Band bottom of a hexagonal array of quantum dots with plane group p6mm

A particle in the infinite continuum has H = −∇²/(4π²) + V. The cell is spanned by two unit vectors 120° apart. With centres in fractional coordinates, V = −2.5 in discs of radius 0.11 centred at (0.2, 0.4), (0.2, 0.8), (0.4, 0.2), (0.6, 0.8), (0.8, 0.2) and (0.8, 0.6); and V = 0 elsewhere. Bound its least energy E₀.

Bounds are rounded outwards (lower ones down, upper ones up), and each term in a sum's upper bound is rounded up. Percentage widths come from the printed numbers.

The discs fill f = 6×π×0.11²/(√3/2) ≈ 0.263364 of the cell. So ⟨V⟩ ≈ −0.65841, its variance is σ² ≈ 1.213, and −2.5 ≤ E₀ ≤ −0.658. Wave vectors are listed in the reciprocal basis, so exp(2πi G·r) is periodic for integers G = (h, j), and |G|² = (4/3)[h² + hj + j²]. The ground state is periodic, and every wave but the constant has kinetic energy t = |G|² ≥ 4/3. Temple's bound fails, since 4/3 − 2.5 doesn't exceed ⟨V⟩. Capping all those t at 4/3 lowers H to 4/3 + V minus 4/3 times the projector on the constant. So E is a lower bound if 4/3 + V − E is positive, with harmonic mean at least 4/3. At E = −1.688 that mean is 1/(0.263364/(4/3 − 0.812) + 0.736636/(4/3 + 1.688)) ≈ 1.3351.

The Fourier coefficients are V(G) = V f F S, where F = 2J₁(x)/x at x = 2π|G| × radius, and S is the mean of exp(−2πi G·r) over the centres. Let w sum |V(G)|² over a set of equivalent G, so that by Parseval the w total σ². Off the constant, H ≥ t − 2.5, so by the Schur complement any E below −7/6 with Σ w/(t − 2.5 − E) ≤ ⟨V⟩ − E is a lower bound. Try E = −1.192, with F and w calculated from unrounded values:

G | count | t | x | F | S | w | w/(t − 1.308) ≤
(1, 0) | 6 | 4/3 | 0.80 | 0.922 | −0.064 | 0.00897 | 0.3541
(1, 1) | 6 | 4 | 1.38 | 0.779 | −0.206 | 0.06706 | 0.0250
(2, 0) | 6 | 16/3 | 1.60 | 0.714 | −0.436 | 0.2522 | 0.0627
(2, 1) | 12 | 28/3 | 2.11 | 0.537 | 0.539 | 0.43657 | 0.0544
(3, 0) | 6 | 12 | 2.39 | 0.436 | −0.436 | 0.09395 | 0.0088
(2, 2) | 6 | 16 | 2.76 | 0.305 | 0.539 | 0.07028 | 0.0048
(3, 1) | 12 | 52/3 | 2.88 | 0.266 | −0.206 | 0.0157 | 0.0010
(4, 0) | 6 | 64/3 | 3.19 | 0.166 | −0.064 | 0.000289 | 0.0001

The remaining 0.268, or 22% of σ², has t ≥ 76/3 and adds at most 0.0112. The total, 0.5221, is under ⟨V⟩ − E ≥ 0.5335, so E₀ ≥ −1.192, which beats −1.688.

In real space, cut out a disc of radius 0.173 around each dot, with a free (Neumann) wall, which can only lower the energy. These don't overlap, and H ≥ 0 between them. At E = −1.108 the radial solution J₀(qr) has q ≈ 7.413, no node, and u′/u ≈ −3.305 at r = 0.11. The outer solution, with decay rate 6.614 and no slope at the wall, has the lower value −3.307 there. Joined, they make a positive u with Hu ≥ Eu, so E₀ ≥ −1.108, which is better than −1.192.

Now keep all waves below t = Λ, and write [g] for a function's matrix in them. Schur's bound subtracts ([V²] − [V]²)/(Λ − 2.5 − E) from [V]. Capping the kinetic energy at Λ replaces [V] by [1/(Λ + V − E)]⁻¹ − Λ + E, since a positive g is at least [1/g]⁻¹. Either way, E is a lower bound if t plus that matrix has no eigenvalue below E.

waves | Λ | Ritz (upper) | Schur | capped | width/(⟨V⟩ − E₀) | time
1 | 4/3 | −0.65 | −2.05 | −1.69 | 712% | 2 ms
7 | 4 | −0.66 | −1.13 | −1.05 | 267% | 3 ms
19 | 28/3 | −0.72 | −0.87 | −0.85 | 89% | 3 ms
73 | 28 | −0.802 | −0.814 | −0.813 | 7.5% | 8 ms
199 | 76 | −0.8037 | −0.8065 | −0.8065 | 1.9% | 41 ms
595 | 676/3 | −0.80447 | −0.80500 | −0.80500 | 0.36% | 0.5 s

So −0.80500 ≤ E₀ ≤ −0.80447. The table's percentages take ⟨V⟩ − E₀ as 0.14606. From 73 waves on, the width falls about as Λ^−1.5. The Ritz state has kinetic energy 0.16, and 38% of its weight in the discs, which fill 26%.

Second-order perturbation theory has Σw/t ≈ 0.0067 + 0.0168 + 0.0473 + 0.0468 + 0.0078 + 0.0044 + 0.0009 + 1×10⁻⁵, plus at most 0.0106. Its energy, in [−0.800, −0.789], is provably too high.

At other strengths:

V scaled by | ⟨V⟩ | capped, one wave | E₀ from 199 waves
−1 | 0.658 | 0.244 | [0.5377, 0.5395]
0.25 | −0.165 | −0.234 | [−0.1733, −0.1731]
1 | −0.658 | −1.688 | [−0.8065, −0.8037]
4 | −2.634 | −9.055 | [−5.150, −5.103]